Effective mass along ∇x from the ground state's density, in a tetragonal lattice with space group P4̄2m

In the infinite continuum, H = −∇² + (∇²√ρ)/√ρ has ground state √ρ, where

ρ = 1 − 0.2 C₁ + 0.2 C₂ + 0.25 C₃
C₁ = cos x + cos y
C₂ = cos x cos z + cos y cos z
C₃ = sin x sin y sin z

The coordinates are the phases of the reciprocal basis vectors, in which ∇² = ∂x² + ∂y² + 1.5∂z². For small k along ∇x the lowest band is φ|k|². Bound φ = m/m*, which is also a mean-field condensate's superfluid fraction at this density.

Bounds are rounded outwards (lower ones down, upper ones up). Percentages come from the printed numbers.

For periodic u, the state √ρ exp(iκ(x + u)) has energy κ²J, where J = ⟨ρ|∇(x + u)|²⟩ is a mean over the cell. The best u is exact to order κ², so φ = min J. Subdividing the cell proves 0.19 ≤ ρ ≤ 1.81, so φ ≥ 0.19. By Cauchy–Schwarz, any conserved current also gives a lower bound. A uniform one gives φ ≥ 1/⟨1/ρ⟩ ≥ 0.91, and straight streamlines (Leggett) the mean of each line's harmonic mean, φ ≥ 0.95. At fixed x, ρ averages to 1 − 0.2 cos x, so the best u(x) gives the harmonic mean of that, φ ≤ 0.980.

Any u has a residual r = ∇·ρ∇(x + u), and correcting it would lower J by exactly ⟨r (−∇·ρ∇)⁻¹ r⟩. Replacing ρ there by its extremes puts the minimum between J − R/0.19 and J − R/1.81, where R = ⟨r (−∇²)⁻¹ r⟩. These 17 waves are needed, with −∇²f = tf:

wave | t | mean square
f₁ = sin x | 1 | 1/2
f₂ = sin x cos z | 2.5 | 1/4
f₃ = cos x sin y sin z | 3.5 | 1/8
f₄ = sin x cos y | 2 | 1/4
f₅ = sin y sin z | 2.5 | 1/4
f₆ = sin x cos y cos z | 3.5 | 1/8
f₇ = sin 2x | 4 | 1/2
f₈ = sin 2x cos z | 5.5 | 1/4
f₉ = cos 2x sin y sin z | 6.5 | 1/8
f₁₀ = cos x sin 2y sin z | 6.5 | 1/8
f₁₁ = sin y sin 2z | 7 | 1/4
f₁₂ = sin 2x cos 2y | 8 | 1/4
f₁₃ = sin x cos y cos 2z | 8 | 1/8
f₁₄ = sin 2x cos 2z | 10 | 1/4
f₁₅ = cos 2x sin y sin 2z | 11 | 1/8
f₁₆ = cos x sin 2y sin 2z | 11 | 1/8
f₁₇ = sin 2x cos 2y cos 2z | 14 | 1/8

∇x·∇C₁ = −f₁, ∇x·∇C₂ = −f₂ and ∇x·∇C₃ = f₃. So u = 0 has r = 0.2 f₁ − 0.2 f₂ + 0.25 f₃ and R = 0.2²×(1/2)/1 + 0.2²×(1/4)/2.5 + 0.25²×(1/8)/3.5 ≈ 0.02623, giving 0.861 ≤ φ ≤ 0.986, which gains nothing from below. Next vary u in f₁, f₂ and f₃.

−∇·(C₁∇f₁) = f₄ + f₇
−∇·(C₂∇f₁) = f₆ + f₈
−∇·(C₃∇f₁) = −f₉
−∇·(C₁∇f₂) = (5/2) f₆ + (7/4) f₈
−∇·(C₂∇f₂) = (1/2) f₄ + (1/2) f₇ + 2 f₁₃ + (5/4) f₁₄
−∇·(C₃∇f₂) = (3/4) f₁₁ − (5/4) f₁₅
−∇·(C₁∇f₃) = (5/4) f₅ + (9/4) f₉ + (9/4) f₁₀
−∇·(C₂∇f₃) = f₁₁ + (3/2) f₁₅ + (3/2) f₁₆
−∇·(C₃∇f₃) = (1/4) f₇ − (1/2) f₁₂ − (5/8) f₁₄ + (7/8) f₁₇

With coefficients c₁, c₂ and c₃, J = 1 − 0.2 c₁ + 0.1 c₂ − 0.0625 c₃ + 0.5 c₁² + 0.625 c₂² + 0.4375 c₃². Near its minimum, u = 0.2 f₁ − 0.08 f₂ + 0.07 f₃ has J ≈ 0.97377 and
r = 0.005 f₃ + 0.048 f₄ + 0.0175 f₅ − 0.08 f₆ + 0.043625 f₇ − 0.068 f₈ + 0.0815 f₉ + 0.0315 f₁₀ + 0.001 f₁₁ + 0.00875 f₁₂ + 0.032 f₁₃ + 0.0309375 f₁₄ − 0.046 f₁₅ − 0.021 f₁₆ − 0.0153125 f₁₇.
Then R ≈ 0.001216 (its largest parts being 24% from f₄, 20% from f₇ and 19% from f₆), so 0.9673 ≤ φ ≤ 0.9731. The best u has the symmetry of ∇x·∇ρ, and all such waves up to a cutoff give:

symmetrized waves in u | J ≤ | φ ≥ | φ ≤ | width/(1 − φ) | time
6 with t ≤ 3.5 | 0.9733 | 0.9693 | 0.9729 | 13% | 5 ms
15 with t ≤ 6.5 | 0.97249 | 0.97176 | 0.97241 | 2.3% | 1 ms
33 with t ≤ 11 | 0.97234 | 0.97218 | 0.97232 | 0.51% | 1 ms
75 with t ≤ 19 | 0.972302 | 0.972279 | 0.972299 | 0.072% | 6 ms
167 with t ≤ 33.5 | 0.9722957 | 0.9722943 | 0.9722955 | 0.0043% | 3 ms
368 with t ≤ 57.5 | 0.97229525 | 0.97229520 | 0.97229525 | 0.00018% | 21 ms

So 1.02849417 ≤ m*/m ≤ 1.02849423. Second order in ρ − 1 gives 1 − 0.02623, which is provably too high, by about 5.3% of 1 − φ. Along ∇z, φ lies in [0.9832, 0.9833], so that direction is lighter.

Changing the modulation gives:

ρ | second order | certified φ
1 − 0.1 C₁ + 0.1 C₂ + 0.125 C₃ | 0.9934 | [0.9933, 0.9934]
1 + 0.2 C₂ + 0.25 C₃ | 0.9938 | [0.9936, 0.9937]
1 − 0.2 C₁ + 0.25 C₃ | 0.9778 | [0.9771, 0.9772]
1 − 0.2 C₁ + 0.2 C₂ | 0.9760 | [0.9747, 0.9748]